Is there a gap in a four-state chain with the moves 01 ↔ 10, 13 ↔ 31 and 23 ↔ 32?

Each site of an infinite chain has the states |0⟩, |1⟩, |2⟩, |3⟩, and H = Σhᵢ, where hᵢ acts on 2 consecutive sites as P₁ + P₂ + P₃, with orthogonal projectors on
P₁: 2|01⟩ − 3|10⟩
P₂: 2|13⟩ − |31⟩
P₃: 2|23⟩ − |32⟩
Bound Δ, the infimum of the positive spectrum over all finite defects and domain walls between zero-energy states.

All bounds are rounded outwards (lower ones down, upper ones up). The factor after “at least” comes from the printed bounds, and is rounded down.

The moves conserve the counts N(1), N(2) and N(3). Up to period 3, the repeating patterns on which no term acts are 0, 1, 2, 3, 02, 03, 12, 002, 003, 022, 033, 112 and 122.

Upper bounds. H maps a finite defect in such patterns only to other shapes and positions of it, and any positive level among these is at least Δ (z is the Bloch phase per step, tried at ±1). A search of hundreds of defects for low levels gave these examples:
- …000 23 000… and …000 32 000… form a closed class, which stays in place. On it 5H = [[4,−2], [−2,1]]. Here there is 1 zero mode, and the next level is 1.
- …111 3 111… only hops, in steps of 1. On it 5H = 5 − 2z − 2z⁻¹. At z = 1 this is 1/5.
- …000 1 000… only hops, in steps of 1. On it 13H = 13 − 6z − 6z⁻¹. At z = 1 this is 1/13.

On 3 sites, h₁+h₂ splits the strings on which it acts into connected classes:
001 010 100 (and 1 more with this spectrum): [[4,−6,0], [−6,13,−6], [0,−6,9]]/13, eigenvalues 0, 7/13, 19/13
012 102 (and 3 more with this spectrum): [[4,−6], [−6,9]]/13, eigenvalues 0, 1
013 031 103: [[72,−26,−30], [−26,13,0], [−30,0,45]]/65, characteristic polynomial x(65x² − 130x + 49), eigenvalues 0, (65 − 4√65)/65, (65 + 4√65)/65
113 131 311 (and 5 more with this spectrum): [[4,−2,0], [−2,5,−2], [0,−2,1]]/5, eigenvalues 0, 3/5, 7/5
130 301 310: [[52,0,−26], [0,20,−30], [−26,−30,58]]/65, characteristic polynomial x(65x² − 130x + 56), eigenvalues 0, (65 − 3√65)/65, (65 + 3√65)/65

Lower bounds. Let εₘ be the least nonzero level of m consecutive terms with open ends. Terms more than 1 apart commute, so their products are ≥ 0, and ‖h‖ ≤ 1. Squaring the block and adding its translates, as Knabe did, then gives Δ ≥ (mεₘ − 1)/(m − 1). Gosset and Mozgunov's weights j(m + 1 − j) on the terms give (28/27)(ε₆ − 3/28) at m = 6. A semidefinite program also finds a γ for which H² − γH splits into positive m-term pieces and positive distant products, so Δ ≥ γ.
m | largest matrix | εₘ ≥ | in the class of | Knabe | Gosset–Mozgunov | unknowns in the program | γ | seconds
2 | 3 | 0.5038 | 013 | 0.0076 | 0.0076 | 3 | 0.0769230 | 0.03
3 | 6 | 0.3223 | 0013 | none | 0.0309 | – | not run | 0.02
4 | 10 | 0.2370 | 00013 | none | 0.0440 | – | not run | 0.09
5 | 20 | 0.1898 | 000013 | none | 0.0513 | – | not run | 0.3
6 | 35 | 0.1610 | 0000013 | none | 0.0558 | – | not run | 0.6

A short certificate, checked exactly, is M = {h₁,h₂} + ΣᵢΣ_P aᵢ(P) Pᵢ ≥ 0, where h = ΣP:
projector | a₁, a₂ | 1 − Σa
P₁ | 6/13, 6/13 | 1/13
P₂, P₃ | 1/3, 23/39 | 1/13
The anticommutators have total weight 1 at distance 1, as in H², and farther terms commute and have products ≥ 0. So the translates of M add up to at most H² − (1/13)H, and Δ ≥ 1/13. On each class of connected states on which a term acts, M is
001 010 100 (and 1 more with this spectrum): [[24,−60,36], [−60,150,−90], [36,−90,54]]/169, eigenvalues 0 (×2), 228/169
012 102 (and 1 more with this spectrum): [[24,−36], [−36,54]]/169, eigenvalues 0, 6/13
013 031 103: [[2804,−910,−1476], [−910,299,468], [−1476,468,810]]/2535, eigenvalues 0, 0.0128, 1.53
023 032: [[92,−46], [−46,23]]/195, eigenvalues 0, 23/39
113 131 311 (and 5 more with this spectrum): [[460,−542,156], [−542,687,−208], [156,−208,65]]/975, characteristic polynomial x(24375x² − 30300x + 749), eigenvalues 0, 0.0252, 1.22
130 301 310: [[676,468,−1040], [468,360,−774], [−1040,−774,1681]]/2535, characteristic polynomial x(12675x² − 13585x + 168), eigenvalues 0, 0.0125, 1.06
230 320: [[4,−2], [−2,1]]/15, eigenvalues 0, 1/3

The certificate meets the last defect's level, so Δ = 1/13 exactly. The level ε₆ exceeds Δ by a factor of at least 2.0.